Intermediate Hamiltonians for a harmonic trap with a Gaussian plug in two dimensions

In the continuum in two dimensions, H = −½∇² + V(r) (ħ = 1, unit mass), with V(r) = r²/2 + e^(−0.5r²). Bound the lowest level E with |m| = 1 and with |m| = 2, by splitting off a solvable harmonic Hamiltonian H₀ and projecting the rest on N functions. Errors, in brackets, are relative to the kinetic energy.

Bounds are rounded outwards (lower ones down, upper ones up). Errors come from the printed numbers; those marked "under" are worst cases, rounded up.

Write H = H₀ + W with W > 0. By Cauchy–Schwarz, W ≥ Σ|i⟩(B⁻¹)ᵢⱼ⟨j| for any N functions, where Bᵢⱼ = ⟨i|1/W|j⟩. Bazley takes H₀'s lowest eigenstates, so the levels are bounded below by those of an N×N matrix, but capped at the first level of H₀ that is left out. Ritz's upper bound uses ⟨i|W|j⟩ in place of B⁻¹. Integrals and eigenvalues are enclosed in interval arithmetic, and errors are measured from the middle of a validated node count's interval. The tables give that matrix's lowest eigenvalue, the cap, and the resulting bounds.

For |m| = 1, 2.419945468 < E < 2.419945469, with a kinetic energy near 0.864, and the next level is between 4.294626 and 4.294627, with a kinetic energy near 1.91. The base potential 0.5r² − 0.25 leaves W = 0.25 + e^(−0.5r²). H₀'s levels begin 7/4, 3.75 and 5.75, and its first two reduced radial functions are r^(3/2) e^(−r²/2) and (1 − r²/2)r^(3/2) e^(−r²/2). In the first, ⟨1/W⟩ ≈ 1.63006, whose inverse 0.613474 replaces ⟨W⟩ = 25/36 ≈ 0.694444. For N = 2, with normalized functions, B ≈ [[1.63006, −0.616207], [−0.616207, 2.40926]] and B⁻¹ ≈ [[0.679138, 0.173700], [0.173700, 0.459492]].
N | matrix's lowest | cap | lower | Ritz | lower, next level
1 | 2.3635 | 3.75 | 2.363 (6.6%) | 2.445 (2.9%) | 3.75 (29%)
2 | 2.41235 | 5.75 | 2.4123 (0.88%) | 2.4211 (0.13%) | 4.226 (3.6%)
3 | 2.419233 | 7.75 | 2.41923 (0.083%) | 2.420003 (0.0067%) | 4.277 (0.92%)
4 | 2.4199012 | 9.75 | 2.419901 (0.0051%) | 2.4199477 (0.00026%) | 4.2915 (0.16%)
6 | 2.419945140 | 55/4 | 2.41994514 (0.000038%) | 2.419945485 (1.9×10⁻⁶%) | 4.294584 (0.0022%)

Lowering the base to 0.5r² − 3.2 makes W more nearly constant, but lowers the caps. In its lowest state, ⟨1/W⟩ ≈ 0.2754705, whose inverse 3.63015 replaces ⟨W⟩ = 164/45 ≈ 3.64444. For N = 2, with normalized functions, B ≈ [[0.2754705, −0.01610945], [−0.01610945, 0.2882086]] and B⁻¹ ≈ [[3.642058, 0.2035732], [0.2035732, 3.481088]].
N | matrix's lowest | cap | lower | Ritz | lower, next level
1 | 2.4302 | 0.8 | 0.80 (187%) | 2.445 (2.9%) | 0.80 (183%)
2 | 2.419793 | 2.8 | 2.41979 (0.018%) | 2.4211 (0.13%) | 2.80 (78%)
3 | 2.4199047 | 4.8 | 2.419904 (0.0048%) | 2.420003 (0.0067%) | 4.29412 (0.027%)
4 | 2.41994256 | 6.8 | 2.4199425 (0.00034%) | 2.4199477 (0.00026%) | 4.29443 (0.010%)
6 | 2.4199454246 | 10.8 | 2.419945424 (5.2×10⁻⁶%) | 2.419945485 (1.9×10⁻⁶%) | 4.2946235 (0.00016%)
The cap sets the lower bound on E at N = 1.
The lowered base gives the better lower bound on E at N = 2, 3, 4 and 6.

For |m| = 2, 3.28008707 < E < 3.28008708, with a kinetic energy near 1.36, and the next level is between 5.227272 and 5.227273, with a kinetic energy near 2.41. With the base 0.5r² − 0.25, H₀'s levels begin 2.75, 4.75 and 6.75, and its first two reduced radial functions are r^(5/2) e^(−r²/2) and (1 − r²/3)r^(5/2) e^(−r²/2). In the first, ⟨1/W⟩ ≈ 2.0657846, whose inverse 0.484078 replaces ⟨W⟩ = 59/108 ≈ 0.546296. For N = 2, with normalized functions, B ≈ [[2.065785, −0.7014380], [−0.7014380, 2.671598]] and B⁻¹ ≈ [[0.531457, 0.139536], [0.139536, 0.410944]].
N | matrix's lowest | cap | lower | Ritz | lower, next level
1 | 3.2341 | 4.75 | 3.234 (3.4%) | 3.297 (1.2%) | 4.75 (20%)
2 | 3.27115 | 6.75 | 3.2711 (0.66%) | 3.2813 (0.089%) | 5.171 (2.3%)
3 | 3.27883 | 8.75 | 3.2788 (0.095%) | 3.280187 (0.0073%) | 5.209 (0.76%)
4 | 3.279953 | 43/4 | 3.27995 (0.010%) | 3.2800943 (0.00053%) | 5.2234 (0.16%)
6 | 3.280086722 | 59/4 | 3.28008672 (0.000026%) | 3.280087082 (under 9×10⁻⁷%) | 5.227180 (0.0038%)

Lowering the base to 0.5r² − 3.2 makes W more nearly constant, but lowers the caps. In its lowest state, ⟨1/W⟩ ≈ 0.286862, whose inverse 3.48600 replaces ⟨W⟩ = 472/135 ≈ 3.49630. For N = 2, with normalized functions, B ≈ [[0.28686155, −0.013931010], [−0.013931010, 0.29318359]] and B⁻¹ ≈ [[3.494065, 0.1660252], [0.1660252, 3.418721]].
N | matrix's lowest | cap | lower | Ritz | lower, next level
1 | 3.28600 | 1.8 | 1.80 (109%) | 3.297 (1.2%) | 1.80 (142%)
2 | 3.279848 | 3.8 | 3.27984 (0.018%) | 3.2813 (0.089%) | 3.80 (59%)
3 | 3.2800105 | 5.8 | 3.280010 (0.0057%) | 3.280187 (0.0073%) | 5.22670 (0.024%)
4 | 3.28007740 | 7.8 | 3.2800774 (0.00071%) | 3.2800943 (0.00053%) | 5.22702 (0.010%)
6 | 3.2800870486 | 11.8 | 3.280087048 (under 3×10⁻⁶%) | 3.280087082 (under 9×10⁻⁷%) | 5.2272651 (0.00031%)
The cap sets the lower bound on E at N = 1.
The lowered base gives the better lower bound on E at N = 2, 3, 4 and 6.